Ground-state bootstrap of three planar rotors with dipole-like coupling

The angles φⱼ have period 2π, and nⱼ = −i ∂/∂φⱼ has no cut-off. H = n₁² + n₂² + 0.5n₃² + V, with
  V = −3 cos(φ₁ + φ₃) − cos(φ₁ − φ₃) − 3 cos(φ₂ + φ₃) − cos(φ₂ − φ₃).
Bound the ground energy E₀ on both sides.

Bounds are rounded outwards (lower ones down, upper ones up). Gaps and growth factors come from the printed numbers.

The ground state is invariant under (φ₁, φ₂, φ₃) → (−φ₁, −φ₂, −φ₃), (φ₁, φ₂, φ₃) → (φ₁ + π, φ₂ + π, φ₃ + π) and (φ₁, φ₂) → (φ₂, φ₁). For an angle θ, write i[H, θ] = 2κm with [θ, m] = i, and V′ = i[m, V]. The stationarity of m sin tθ is the recursion 2κt⟨m cos tθ m⟩ = ⟨V′ sin tθ⟩ − ½κt³⟨cos tθ⟩. For instance, at t = 1:
  θ = φ₁ + φ₃: κ = 1.5, m = (2n₁ + n₃)/3, V′ = (9 sin(φ₁ + φ₃) + sin(φ₁ − φ₃) + 3 sin(φ₂ + φ₃) − sin(φ₂ − φ₃))/3
    ⟨m cos θ m⟩ = (18 − 2⟨cos 2φ₁⟩ + 2⟨cos(φ₁ + φ₂)⟩ − 9⟨cos(φ₁ + φ₃)⟩ + 6⟨cos(φ₁ − φ₂)⟩ + 2⟨cos 2φ₃⟩ − 18⟨cos(2φ₁ + 2φ₃)⟩ − 6⟨cos(φ₁ + φ₂ + 2φ₃)⟩ − 2⟨cos(φ₁ − φ₂ + 2φ₃)⟩)/36
  θ = φ₁ − φ₃: κ = 1.5, m = (2n₁ − n₃)/3, V′ = (3 sin(φ₁ + φ₃) + 3 sin(φ₁ − φ₃) − 3 sin(φ₂ + φ₃) + sin(φ₂ − φ₃))/3
    ⟨m cos θ m⟩ = (6 − 6⟨cos 2φ₁⟩ + 6⟨cos(φ₁ + φ₂)⟩ − 9⟨cos(φ₁ − φ₃)⟩ + 2⟨cos(φ₁ − φ₂)⟩ + 6⟨cos 2φ₃⟩ − 6⟨cos(2φ₁ − 2φ₃)⟩ − 2⟨cos(φ₁ + φ₂ − 2φ₃)⟩ − 6⟨cos(φ₁ − φ₂ − 2φ₃)⟩)/36

For a real periodic F, H is the local energy ε = (H exp F)/exp F plus a positive form in the operators ∂ⱼ − ∂ⱼF. Take
  F = 0.8 cos(φ₁ + φ₃) + 0.4 cos(φ₁ − φ₃) + 0.8 cos(φ₂ + φ₃) + 0.4 cos(φ₂ − φ₃)
  ∂₁F = −0.8 sin(φ₁ + φ₃) − 0.4 sin(φ₁ − φ₃)
  ∂₂F = −0.8 sin(φ₂ + φ₃) − 0.4 sin(φ₂ − φ₃)
  ∂₃F = −0.8 sin(φ₁ + φ₃) + 0.4 sin(φ₁ − φ₃) − 0.8 sin(φ₂ + φ₃) + 0.4 sin(φ₂ − φ₃)
  ε = −1.2 + 0.16 cos 2φ₁ − 0.32 cos(φ₁ + φ₂) − 1.8 cos(φ₁ + φ₃) − 0.4 cos(φ₁ − φ₃) − 0.4 cos(φ₁ − φ₂) + 0.16 cos 2φ₂ − 1.8 cos(φ₂ + φ₃) − 0.4 cos(φ₂ − φ₃) − 0.32 cos 2φ₃ + 0.48 cos(2φ₁ + 2φ₃) + 0.12 cos(2φ₁ − 2φ₃) + 0.32 cos(φ₁ + φ₂ + 2φ₃) + 0.08 cos(φ₁ + φ₂ − 2φ₃) + 0.16 cos(φ₁ − φ₂ + 2φ₃) + 0.16 cos(φ₁ − φ₂ − 2φ₃) + 0.48 cos(2φ₂ + 2φ₃) + 0.12 cos(2φ₂ − 2φ₃)
A sum of squares proves ε ≥ −4.72, so E₀ ≥ −4.72.

At level L, an operator O combines products of up to L of V's exponentials, and of up to L − 1 with one nⱼ. Every state has ⟨O†O⟩ ≥ 0, and the ground state is stationary and has ⟨O†[H, O]⟩ ≥ 0 too. The least and greatest ⟨H⟩ that they allow bound E₀, by exactly checked semidefinite duals. The gap is from the lower bound to the best trial energy, relative to the zero-point energy, E₀ − min V ≈ 3.84.

L | operators | lower, from ⟨O†O⟩ alone | lower | upper | gap | seconds
1 | 12 | −4.62 | −4.52 | none | 0.095 | 0.1
2 | 62 | −4.198 | −4.171 | −2.87 | 0.0036 | 1

Trial states give E₀ ≤ −4.05 (a product state) and E₀ ≤ −4.157 (all |nⱼ| ≤ 9). With constraints left out at level 2:

restriction | lower | distance from the best trial energy grows by
no exponential multiplies an nⱼ | −4.255 | ×7.0
only multiples of one term's angle | −4.178 | ×1.5
⟨O†[H, O]⟩ ≥ 0 only at level 1, stationarity kept | −4.197 | ×2.9
no new operator uses φ₁ + φ₃ or φ₂ + φ₃ | −4.32 | ×12
no new operator uses φ₁ − φ₃ or φ₂ − φ₃ | −4.27 | ×8.1

The constraints bound other means too. The last two columns are uncertified.

mean of | certified at level 2, with ⟨H⟩ ≤ the trial energy | an optimum of ⟨O†O⟩ ≥ 0 at level 1 | product state
cos(φ₁ − φ₃) | [0.638, 0.672] | 0.68 | 0.73
cos(φ₁ + φ₃) | [0.7582, 0.7679] | 0.76 | 0.73
n₁² | [0.569, 0.603] | 0.45 | 0.60
n₁n₂ | [−0.027, −0.003] | −0.016 | 0 within 10⁻⁴
n₃² | [1.103, 1.189] | 0.87 | 1.21

Second-order perturbation theory gives −6.67, which is provably too low. The harmonic approximation min V + ½Σω, with min V ≈ −8 and ω ≈ 2, 2.83, 3.46, gives −3.855, which is provably too high.